Weighted clusters for the SU(3) Heisenberg model on a modulated checkerboard lattice, J = (1, 1, 0.4, 0.5)

SU(3) spins, each with three colours, sit on an infinite checkerboard lattice with a periodic pattern of couplings. Its 2D cell has four sites (A, B1, B2, C), and B1(1,0) is B1 shifted by (1,0) cells. Each cell's twelve bonds form four symmetry classes:
class 1, J₁ = 1: A–B1, A–B1(1,0), A–B2, A–B2(0,1) (making a connected net)
class 2, J₂ = 1: B1–B2, B1–B2(−1,1) (making chains)
class 3, J₃ = 0.4: B1–C, B1–C(0,1), B2–C, B2–C(1,0) (making a connected net)
class 4, J₄ = 0.5: A–C, A–C(1,1) (making chains)
H = Σ J Pᵢⱼ counts each bond once. Pᵢⱼ swaps two sites' colours. Bound the ground-state energy per site, e.

Bounds are rounded outwards (lower ones down, upper ones up). Gaps and percentages come from the printed numbers.

Let p₁, p₂, p₃, p₄ be the means of ⟨P⟩ over each class. Then e = p₁ + 0.5 p₂ + 0.4 p₃ + 0.25 p₄. The contents of Young diagrams with at most three rows show 2p₁ + 2p₂ ≥ −2 on a four-arm star (B1, A, B2, A(−1,0), B2(−1,1)), 4p₁ + 2p₄ ≥ −2 on a six-arm star (A, B1, B2, C, B1(1,0), B2(0,1), C(1,1)) and 2p₁ + 2p₂ + 2p₃ ≥ −2 on a six-arm star (B1, A, B2, C, A(−1,0), C(0,1), B2(−1,1)). Multiplying by 0.05, 0.125 and 0.2 and summing gives e ≥ −0.7500.

Any state bounds e from above. These repeat a unit along the given cell vectors, perhaps with commuting or disjoint gates on top, so that interval arithmetic can evaluate them on the infinite lattice.
optimized unit | repeated by | e ≤
four unentangled spins | (1,0) (0,1) | 0.1797
one 10-site and one 6-site cluster | (2,−2) (1,1) | −0.3375
two 10-site clusters joined by six 3-site gates | (2,−1) (1,2) | −0.3498

For Anderson's cluster bound, spread one cell's total couplings, 4 for p₁, 2 for p₂, 1.6 for p₃ and 1 for p₄, over the matching terms in a cluster, to make an operator W. Averaged over its symmetry copies, ⟨W⟩ = 4e in the ground state, so e ≥ λ/4 for its lowest eigenvalue λ. The weights can be tuned, and other terms added with weights that cancel over equivalent places, since neither changes that average. These are five of 38 clusters tried with tuned weights, each the best trade-off of bound and simplicity in its size range, except IV, picked as a weaker contrast:
I, a tetrahedron with two of its twelve neighbours: A, B1, B2, C, A(−1,0), A(0,−1)
II, a triangle with five of its ten neighbours: A, B1, B2, C, B1(1,0), B2(0,1), B1(1,−1), B2(−1,1)
III, a tetrahedron with five of its twelve neighbours: A, B1, B2, C, C(1,1), B1(1,0), B2(0,1), B1(1,−1), B2(−1,1)
IV, C with its six neighbours and two further sites: C, A, A(−1,−1), B1, B2, B1(0,−1), B2(−1,0), A(−1,0), A(0,−1)
V, A with its six neighbours and four further sites: A, C, C(1,1), B1, B2, B1(1,0), B2(0,1), B1(0,1), B2(1,0), B1(1,−1), B2(−1,1)

The table has certified lower bounds on e, with the number of free weights in brackets. The gap is from a row's best bound to the best trial state's energy, relative to 1.0665, that state's depth below the infinite-temperature energy 43/60.
cluster | sites | bonds by class | equal weights | tuned weights | added pair terms | added three-site terms | gap | seconds
I | 6 | 4+1+2+1 | −0.8899 | −0.8796 (1) | none free | none free | 50% | 0.2
II | 8 | 4+4+2+1 | −0.9623 | −0.6966 (3) | none free | −0.6898 (5) | 32% | 0.4
III | 9 | 4+4+4+2 | −0.7531 | −0.6786 (5) | −0.6786 (6) | −0.6703 (15) | 30% | 1
IV | 9 | 8+2+4+2 | −0.8333 | −0.8302 (1) | none free | none free | 45% | 0.4
V | 11 | 4+6+4+2 | −0.6856 | −0.6612 (1) | −0.6612 (2) | not run | 29% | 3
On V, tuned weights close 7.3% of the gap from −0.6856 and added pair terms none. The 8 sites of II beat the 9 of IV by 0.1404.

Number the sites of V from 1 to 11. Each row's terms share its weight evenly.
for | terms | equal weight | mean in a ground state of that W | tuned weight
p₁ | 1–4, 1–5, 1–6, 1–7 | 4 | −0.410 | 4
p₂ | 4–5, 6–7 | 2/3 | 0.181 | 0.87
p₂ | 4–11, 5–10, 6–9, 7–8 | 4/3 | −0.700 | 1.13
p₃ | 2–4, 2–5, 3–6, 3–7 | 1.6 | −0.342 | 1.6
p₄ | 1–2, 1–3 | 1 | 0.257 | 1
Equal weights let p₂ be −0.700 on 4–11 but 0.181 on the equivalent 4–5. Tuning gives these two terms the weights 0.28 and 0.44, and both means become −0.445 in a mixture of the tuned W's lowest states. For the Young diagrams [4,4,3], [5,4,2], [5,3,3], [6,3,2], [7,2,2], W's lowest levels are −2.6447, −2.6040, −2.5939, −2.5255, −2.4973, and no other sector goes below the least of them. With these rounded weights, interval Cholesky factorization proves W ≥ −2.6448, so e ≥ −0.6612.

So −0.6612 ≤ e ≤ −0.3498, which is 0.5295 to 0.8409 below the unentangled state's 0.1797.
uncertified mean | optimum of cluster V | best trial state | difference × coefficient in e
p₁ | −0.4595 | −0.3179 | 0.1416
p₂ | −0.4446 | −0.3164 | 0.0641
p₃ | −0.2724 | 0.2266 | 0.1996
p₄ | 0.5182 | 0.1422 | −0.0940
The last column adds up to 0.3113, which differs from cluster V's gap of 0.3114 owing to rounding.

Retuning cluster III, without added terms, at other values of J₂ gives these bounds, beside its uncertified means:
J₂ | e ≥ | p₁ | p₂ | p₃ | p₄
0.25 | −0.5426 | −0.45 | −0.07 | −0.40 | 0.30
0.5 | −0.5727 | −0.43 | −0.33 | −0.36 | 0.35
0.75 | −0.6222 | −0.44 | −0.44 | −0.28 | 0.40
1.25 | −0.7380 | −0.45 | −0.48 | −0.24 | 0.44
1.5 | −0.7994 | −0.44 | −0.50 | −0.20 | 0.41
2 | −0.9397 | −0.42 | −0.60 | 0.15 | 0.09
Used as a trial state at another J₂, the original ground state has energy e + (0.5 p₂)(J₂ − 1), which can't be below that row's bound. Since e ≤ −0.3498, J₂ = 0.25 gives p₂ ≤ (−0.5426 + 0.3498)/(−0.375) ≤ 0.515.